Diffusion coefficient of crowding-limited Kawasaki dynamics of a lattice gas with nearest-neighbour attraction

Each site of an infinite chain is empty (0) or holds a particle (1). Strings of adjacent sites change at these rates:
0100 ⇌ 0010: 1 both ways
0101 ⇌ 0011: 1/2 forward, 1/20 back
1100 ⇌ 1010: 1/20 forward, 1/2 back
1101 ⇌ 1011: 1/40 both ways
The equilibrium is a Markov chain along the line, in which 1 follows 0 with probability 1/6 and 0 follows 1 with probability 1/3. Particles are conserved, so there is no gap: if nothing else is conserved, hydrodynamics predicts that a wave of small wave number k relaxes at the rate Dk². Bound the Green–Kubo coefficient D.

Bounds are rounded outwards (lower ones down, upper ones up). Percentages come from the printed bounds, and the one after “at least” is rounded down.

The density is 1/3, and the particle number's variance per site is χ = (2/9)(3/2)/(1/2) = 2/3. By the Varadhan–Spohn formula, Dχ is the infimum of ΣPc(d + δG)². The sum is over the forward moves, of probability P, rate c and particle displacement d, and δG is the change in any weighted count G of local patterns. G = 0 gives Dχ ≤ (5/162) + (1/162)(1/2) + (5/81)(1/20) + (1/81)(1/40) = 121/3240, so D ≤ 121/2160.

Upper bounds. Let N count a pattern, with * for any site. Scaling one count optimally removes b²/A, where b = ΣPc·d·δG and A = ΣPc·δG². For G = N(1*11) − N(11*1), the flux Pc, in units of 1/1049760, splits by (d, δG) as (1, −1): 4160, (1, 0): 27889, (1, 1): 6730, (1, 2): 425. The distinct gains from a pattern of up to 4 sites that contains no 0, alone or less its mirror image:
G | b | A | D ≤
N(1*11) | 19/11664 | 113/19440 | 0.05534
N(1*11) − N(11*1) | 19/5832 | 0.01199 | 0.05470

Lower bounds. Take other reversible rates a, of either sign, on the same moves, such that forward minus backward rates in a window equal h(window less its last site) − h(window less its first). Then ΣPa·δG = 0 for every G, and Cauchy–Schwarz gives Dχ ≥ (ΣPad)²/Σ(Pa²/c).
With each rule padded to 4 sites, take a = 11 for 0100→0010, 10 for 0101→0011, 1 for 1100→1010, and otherwise 0. Then h = 11[*1*] − 10[*11] + [1*1] − 10[11*] + 9[111], where brackets test a pattern. So Dχ ≥ (25/54)²/(335/54), and D ≥ 0.05182.
With each rule padded to 6 sites, take a = 56 for 001000→000100, 54 for 001001→000101, 54 for 101000→100100, 52 for 101001→100101, 40 for 001010→000110, 50 for 001011→000111, 20 for 101010→100110, 30 for 101011→100111, 4 for 011000→010100, 2 for 011001→010101, 5 for 111000→110100, 3 for 111001→110101, 1 for 011011→010111, 1 for 111010→110110, 2 for 111011→110111, and otherwise 0. Then h = 56[**1**] − 2[**1*1] − 52[**11*] + 3[**111] + 2[*1**1] + 14[*1*1*] − 12[*1*11] − 52[*11**] + 39[*111*] + 9[*1111] + 2[1**1*] − 2[1*1**] − 18[1*1*1] + 18[1*111] − 12[11*1*] + 9[11*11] + 3[111**] + 18[111*1] + 9[1111*] − 27[11111]. So Dχ ≥ (61/27)²/(104915/729), and D ≥ 0.05320.

Optimizing over all patterns, or all such rates, within a window:
sites | independent choices of a | D ≥ | D ≤ | seconds
2 | – | – | 0.05602 | <0.01
3 | – | – | 0.05602 | <0.01
4 | 2 | 0.05196 | 0.05470 | <0.01
5 | – | – | 0.05428 | 0.01
6 | 4 | 0.05324 | 0.05412 | 0.03
7 | – | – | 0.05406 | 0.1
8 | 10 | 0.05364 | 0.05402 | 0.8
10 | 32 | 0.05380 | – | 2

So 0.05380 ≤ D ≤ 0.05402, a width of 0.41% of the upper bound. The uncorrelated estimate G = 0 is too high by at least 3.6%.